Relaxation rate of a birth–death process with pairwise autocatalysis

A count n = 0, 1, 2, … rises by one at rate b(n) = 4 + 0.1n(n − 1) (inflow + pairwise autocatalysis) and falls by one at rate d(n) = 0.5n(n − 1) + 40n/(n² + 16) (pairwise competition + substrate-inhibited removal). Bound the generator's gap Δ, with no cut-off on n.

Bounds are rounded outwards (lower ones down, upper ones up), and the constant B in Hardy's inequality is rounded up. Percentages come from the printed bounds.

For any observable f, the differences f(n+1) − f(n) decay under a tridiagonal matrix whose row n is −d(n), a(n) = b(n) + d(n+1), −b(n+1). Constants drop out, so its lowest level is Δ. A positive trial vector with successive ratios v(n) gives Chen's Barta-type bound Δ ≥ inf κ(n), κ = a(n) − d(n)/v(n−1) − b(n+1)v(n).
With v = 1, κ = (4n⁵ + 8n⁴ + 132n³ − 72n² + 888n + 3200)/[5(n² + 2n + 17)(n² + 16)], and runs 40/17, 208/85, 2.4, 2.6, 3.08, 3.74, …. Its least value is at n = 0, so Δ ≥ 40/17.

From π(n+1)/π(n) = b(n)/d(n+1), the equilibrium π runs 0.1905, 0.3238, 0.2590, 0.1395, 0.0583, 0.0204, 0.0062, …, with median 1. Hardy's inequality gives Δ ≥ 1/(4B), where B is the largest product of a tail's probability and the resistance Σ1/(πb) between it and the median. From the unrounded π, the largest on each side are 1/b(0) = 1/4 for n = 0 and 0.227 × 1.69 for n ≥ 3. So Δ ≥ 1/(4 × 0.384) ≥ 0.651.

To force κ ≥ x, take p(n) = b(n+1)v(n) from the pivots p(n) = a(n) − x − b(n)d(n)/p(n−1). Long values of b, d and a are shown to five digits, but used unrounded:
n | b | d | a | p at x = 2.52, rounded down | at 2.53, up
0 | 4 | 0 | 108/17 | 3.832 | 3.823
1 | 4 | 40/17 | 9 | 4.023 | 4.009
2 | 4.2 | 5 | 12 | 4.26 | 4.232
3 | 4.6 | 7.8 | 15.6 | 4.657 | 4.592
4 | 5.2 | 11 | 4116/205 | 5.275 | 5.092
5 | 6 | 610/41 | 333/13 | 6.172 | 5.555
6 | 7 | 255/13 | 420/13 | 7.54 | 5.06
7 | 8.2 | 329/13 | 40.2 | 10.15 | −3.342
8 | 9.6 | 32 | 49.311 | – | –
As p(7) ≥ b(8), continue with v = 1. Then κ(8 + j) − 2.52 ≥ (20j⁵ + 777j⁴ + 12598j³ + 103945j² + 428424j + 696720)/[25(j² + 16j + 80)(j² + 18j + 97)] ≥ 0, so Δ ≥ 2.52. The pivot −3.342 shows that a finite block has a level at or below 2.53, so Δ ≤ 2.53.

The same two tests, with x optimized:
pivots kept | tail v | Δ ≥ | Δ ≤ | width over the best upper bound | seconds
2 | 1 | 2.39 | 4.34 | 77% | 0.2
3 | 1 | 2.40 | 3.39 | 39% | 0.2
5 | 1 | 2.480 | 2.69 | 8.3% | 0.2
7 | 1 | 2.5176 | 2.542 | 0.97% | 0.2
9 | 1 | 2.52223 | 2.5241 | 0.074% | 0.2
10 | 1 | 2.52249 | 2.52296 | 0.019% | 0.2
12 | 1 | 2.52256 | 2.52260 | 0.0016% | 0.2

So 2.52256 ≤ Δ ≤ 2.52260, a width of 0.0016% of the upper bound. Hardy reaches 26% of that bound, and v = 1 reaches 93%. The test function n has ⟨b⟩/Var n ≈ 4.276/1.685, about 1.01 times that bound (uncertified).